Stability against breakup of charges (+5, −1, −2, −2) of masses (5, 1, 1, 1)

Four point charges move in continuous three-dimensional space, with H = Σ pᵢ²/2mᵢ + Σᵢ<ⱼ qᵢqⱼ/rᵢⱼ and ħ = 1. Particles 1 to 4 have charges +5, −1, −2, −2 and masses 5, 1, 1, 1. E is the bottom of the spectrum, at zero total momentum, with identical particles symmetric in space. Labels such as 12 name groups of particles. Is there a bound state, and by how much?

All bounds are rounded outwards (lower ones down, upper ones up). Percentages come from the printed numbers and, except the first trial function's, are rounded down.

By the HVZ theorem the continuum starts at the lowest breakup into two fragments. A trial energy proves binding only against lower bounds on those. A fragment with no attraction counts as 0, and a pair with attraction −g/r and ν = 1/mᵢ + 1/mⱼ has −g²/(2ν). Triples are bounded below by a verified local energy (Barta) or by their pairs. Upper bounds come from Gaussians or from their own breakups. Rounded outwards:
12: g = 5, ν = 1.2, energy [−10.417, −10.416]
13, 14: g = 10, ν = 1.2, energy [−41.667, −41.666]
123, 124: [−46.188, −46.107], at least 10% below its pair 13
134: [−64.456, −64.360], at least 54% below its pair 13

The breakups, up to symmetry, are:
fragments | their charges | energy
134 + 2 | +1, −1 | [−64.456, −64.360]
123 + 4 | +2, −2 | [−46.188, −46.107]
13 + 24 | +3, −3 | [−41.667, −41.666]
12 + 34 | +4, −4 | [−10.417, −10.416]
234 + 1 | −5, +5 | 0
The lowest is 134 + 2. If the lowest breakup has oppositely charged fragments, their 1/r tail binds them. Here every breakup is of that type. So the system is bound whatever a trial function gives.

A first trial function is exp(−Σ aᵢⱼrᵢⱼ²), with a₁₂ = 0.24, a₁₃ = a₁₄ = 14 and the rest zero. Its kinetic energy is (3/2)Σaν ≈ (3/2)(0.24 × 1.2 + 2 × 14 × 1.2) ≈ 50.8. Each ⟨1/r⟩ is √(8/(πΩ)), where Ω is the pair's resistance in a network of conductances aᵢⱼ: Ω₁₂ = 4.167, Ω₁₃ = Ω₁₄ = 0.07143, Ω₂₃ = Ω₂₄ = 4.238, Ω₃₄ = 0.1429. The potential energy is −5 × 0.7817 − 20 × 5.971 + 4 × 0.7752 + 4 × 4.221 ≈ −103.3. The total, about −52.5, is 19% short of −64.456.

Sums of such Gaussians, symmetrized and with every aᵢⱼ locally optimized as a random search adds terms, under a growing cap on their widths, give in ball arithmetic the upper bounds U. Margins are relative, and rounded down.
Gaussians | U | margin below −64.456 | below −64.360 (no proof) | seconds
1 | −57.6 | −10.7% | −10.6% | 0.03
3 | −64.0 | −0.708% | −0.560% | 0.1
8 | −64.7 | 0.378% | 0.528% | 0.3
20 | −64.920 | 0.719% | 0.870% | 1.2
60 | −64.973 | 0.802% | 0.952% | 3.2
200 | −64.977 | 0.808% | 0.958% | 14

U first passes −64.456 with eight Gaussians. The system is bound, by at least 0.521. A separate splitting of H into triples gives E ≥ −65.38, so the binding energy is at most 1.02.

In the last trial state (⟨1/r⟩ is rounded so as to raise the energy, and ⟨r⟩ is uncertified):
pairs | qᵢqⱼ | ⟨1/r⟩ | ⟨r⟩ | ⟨r⟩ of the pair alone
12 | −5 | 1.3465 | 1.24 | 0.360
13, 14 | −10 | 7.2617 | 0.214 | 0.180
23, 24 | +2 | 1.2378 | 1.26 | –
34 | +4 | 4.2655 | 0.315 | –